Sums of squares for a spin-½ chain with XXZ, ZXX and YY terms

Each site n ∈ ℤ has a spin ½, with Pauli matrices Xₙ, Yₙ, Zₙ, and

H = Σₙ [XₙXₙ₊₁Zₙ₊₂ + ZₙXₙ₊₁Xₙ₊₂ − 0.25 YₙYₙ₊₁].

Bound the ground-state energy per site, e, by writing H as a constant plus squares.

Bounds are rounded outwards (lower ones down, upper ones up). Gaps come from the printed numbers, unless stated otherwise.

Term by term, e ≥ −2.25. Anticommuting terms do better, with a term shared among its translates where that helps: ((1/3)X₁X₂Z₃ + (1/3)X₂X₃Z₄ + (1/3)X₃X₄Z₅)² = 1/3 and ((1/3)Z₁X₂X₃ + (1/3)Z₂X₃X₄ + (1/3)Z₃X₄X₅)² = 1/3, which leaves −0.25Y₁Y₂, so e ≥ −0.25 − √(1/3) − √(1/3) ≥ −1.405.

A square A†A has a nonnegative mean, and a Pauli string's lies in [−1, 1]. Write ≃ for equality once summed over translates.
A = 5 − 3Y₁Y₂ + 2Y₂Y₃ + X₁X₂Z₃ + Z₁X₂X₃ + 3X₂X₃Z₄ + 3Z₂X₃X₄ has A†A = 58 − 30Y₁Y₂ + 20Y₂Y₃ − 10Y₁Y₃ + 18Y₂Y₄ + 6Z₁Z₄ + 10X₁X₂Z₃ − 2X₁Z₂X₃ + 10Z₁X₂X₃ + 2Z₁Z₂Z₃ + 30X₂X₃Z₄ + 12X₂Z₃X₄ + 30Z₂X₃X₄ − 12Z₂Z₃Z₄ + 6X₁Y₂Y₃X₄ ≃ 58 − 10Y₁Y₂ + 8Y₁Y₃ + 6Z₁Z₄ + 40X₁X₂Z₃ + 10X₁Z₂X₃ + 40Z₁X₂X₃ − 10Z₁Z₂Z₃ + 6X₁Y₂Y₃X₄.
B = 11 + 2Y₂Y₃ − 4Y₃Y₄ + 3X₁X₂Z₃ + 6Z₁X₂X₃ + X₂X₃Z₄ + 4Z₂X₃X₄ + 3Z₃X₄X₅ has B†B = 212 + 44Y₂Y₃ − 88Y₃Y₄ + 36Y₁Y₃ − 8Y₂Y₄ + 12Z₁Z₄ + 66X₁X₂Z₃ + 12X₁Z₂X₃ + 132Z₁X₂X₃ − 24Z₁Z₂Z₃ + 22X₂X₃Z₄ + 8X₂Z₃X₄ + 88Z₂X₃X₄ + 28Z₂Z₃Z₄ − 24X₃Z₄X₅ + 66Z₃X₄X₅ + 24X₁Y₂Y₃X₄ + 6X₂Y₃Y₄X₅ + 18X₁X₂X₄X₅ ≃ 212 − 44Y₁Y₂ + 28Y₁Y₃ + 12Z₁Z₄ + 88X₁X₂Z₃ − 4X₁Z₂X₃ + 286Z₁X₂X₃ + 4Z₁Z₂Z₃ + 30X₁Y₂Y₃X₄ + 18X₁X₂X₄X₅.
C = 11 + 2Y₂Y₃ − 4Y₃Y₄ + 9X₁X₂Z₃ + 7X₂X₃Z₄ − 3Z₂X₃X₄ + 6X₃X₄Z₅ − 3Z₃X₄X₅ has C†C = 325 + 44Y₂Y₃ − 88Y₃Y₄ − 58Y₂Y₄ − 36Y₃Y₅ − 36Z₂Z₅ + 198X₁X₂Z₃ + 36X₁Z₂X₃ + 154X₂X₃Z₄ − 68X₂Z₃X₄ − 66Z₂X₃X₄ − 52Z₂Z₃Z₄ + 132X₃X₄Z₅ + 24X₃Z₄X₅ − 66Z₃X₄X₅ + 48Z₃Z₄Z₅ − 54X₁Y₂Y₃X₄ − 42X₂Y₃Y₄X₅ − 54X₁X₂X₄X₅ ≃ 325 − 44Y₁Y₂ − 94Y₁Y₃ − 36Z₁Z₄ + 484X₁X₂Z₃ − 8X₁Z₂X₃ − 132Z₁X₂X₃ − 4Z₁Z₂Z₃ − 96X₁Y₂Y₃X₄ − 54X₁X₂X₄X₅.
The summand of H is then ≃ 0.0011 A†A + 0.00393 B†B + 0.00126 C†C − 1.30646 − 0.01064 Y₁Y₂ − 0.0004 Y₁Y₃ − 0.0084 Z₁Z₄ + 0.00032 X₁X₂Z₃ + 0.0148 X₁Z₂X₃ − 0.00166 Z₁X₂X₃ + 0.00032 Z₁Z₂Z₃ − 0.00354 X₁Y₂Y₃X₄ − 0.0027 X₁X₂X₄X₅, so e ≥ −1.34924, after subtracting the sizes of the leftover strings.

Matrix-product states of bond dimension χ give e ≤ −1.017 (χ = 2), −1.108 (χ = 4), −1.134 (χ = 8), −1.141 (χ = 16) and −1.142 (χ = 32). From its unrounded means, the best has ⟨A†A⟩ = 7.8, ⟨B†B⟩ = 26 and ⟨C†C⟩ = 55.5. With their weights these contribute 0.009 + 0.102 + 0.070 = 0.181 to its excess of about 0.207 over −1.34924, and the leftover strings the rest. The best product state found has −0.770, which puts the correlation energy at about 0.372. Gaps to −1.142 below are fractions of that.

A semidefinite program finds the best squares built from all strings, of limited length, in a window of sites, with leftover terms of H bounded by their size:

most factors | most sites spanned | window | strings | e ≥ | gap | time
1 | 1 | 4 | 13 | −2.25 | 298% | 0.01 s
1 | 1 | 12 | 37 | −2.25 | 298% | 0.01 s
2 | 2 | 4 | 40 | −1.591 | 121% | 0.02 s
2 | 2 | 10 | 112 | −1.495 | 95% | 0.04 s
2 | 3 | 6 | 100 | −1.365 | 60% | 0.03 s
3 | 3 | 4 | 112 | −1.437 | 79% | 0.03 s
3 | 3 | 6 | 208 | −1.325 | 49% | 0.07 s
2 | 3 | 10 | 184 | −1.319 | 48% | 0.07 s
3 | 3 | 8 | 304 | −1.247 | 28% | 0.2 s
3 | 3 | 12 | 496 | −1.226 | 23% | 0.9 s
3 | 4 | 6 | 397 | −1.325 | 49% | 0.2 s
4 | 4 | 6 | 640 | −1.325 | 49% | 0.7 s
4 | 4 | 8 | 1024 | −1.215 | 20% | 9 s

So −1.215 ≤ e ≤ −1.142. The lower bound comes from the row (4, 4, 8), by a separate certificate that is not printed. The row (3, 3, 8) falls from −1.247 to −1.251 when the squares may not use Xₙ anywhere, −1.250 without Yₙ, −1.250 without ZₙXₙ₊₁, −1.250 without XₙZₙ₊₁, −1.250 without Zₙ and −1.249 without ZₙZₙ₊₁. Dropping XₙXₙ₊₁ or ZₙYₙ₊₁ alone widens its unrounded gap by under 2%. Other strings, which it uses no more than these, were not tested.

uncertified mean | best row's optimum | trial state
XₙXₙ₊₁Zₙ₊₂ | −0.527 | −0.496
ZₙXₙ₊₁Xₙ₊₂ | −0.527 | −0.496
YₙYₙ₊₁ | 0.644 | 0.600
YₙYₙ₊₂ | 0.331 | 0.301
ZₙZₙ₊₃ | 0.256 | 0.227
XₙZₙ₊₁Xₙ₊₂ | −0.522 | −0.480
ZₙZₙ₊₁Zₙ₊₂ | 0.522 | 0.479
XₙYₙ₊₁Yₙ₊₂Xₙ₊₃ | 0.256 | 0.227
XₙXₙ₊₁Xₙ₊₃Xₙ₊₄ | 0.255 | 0.223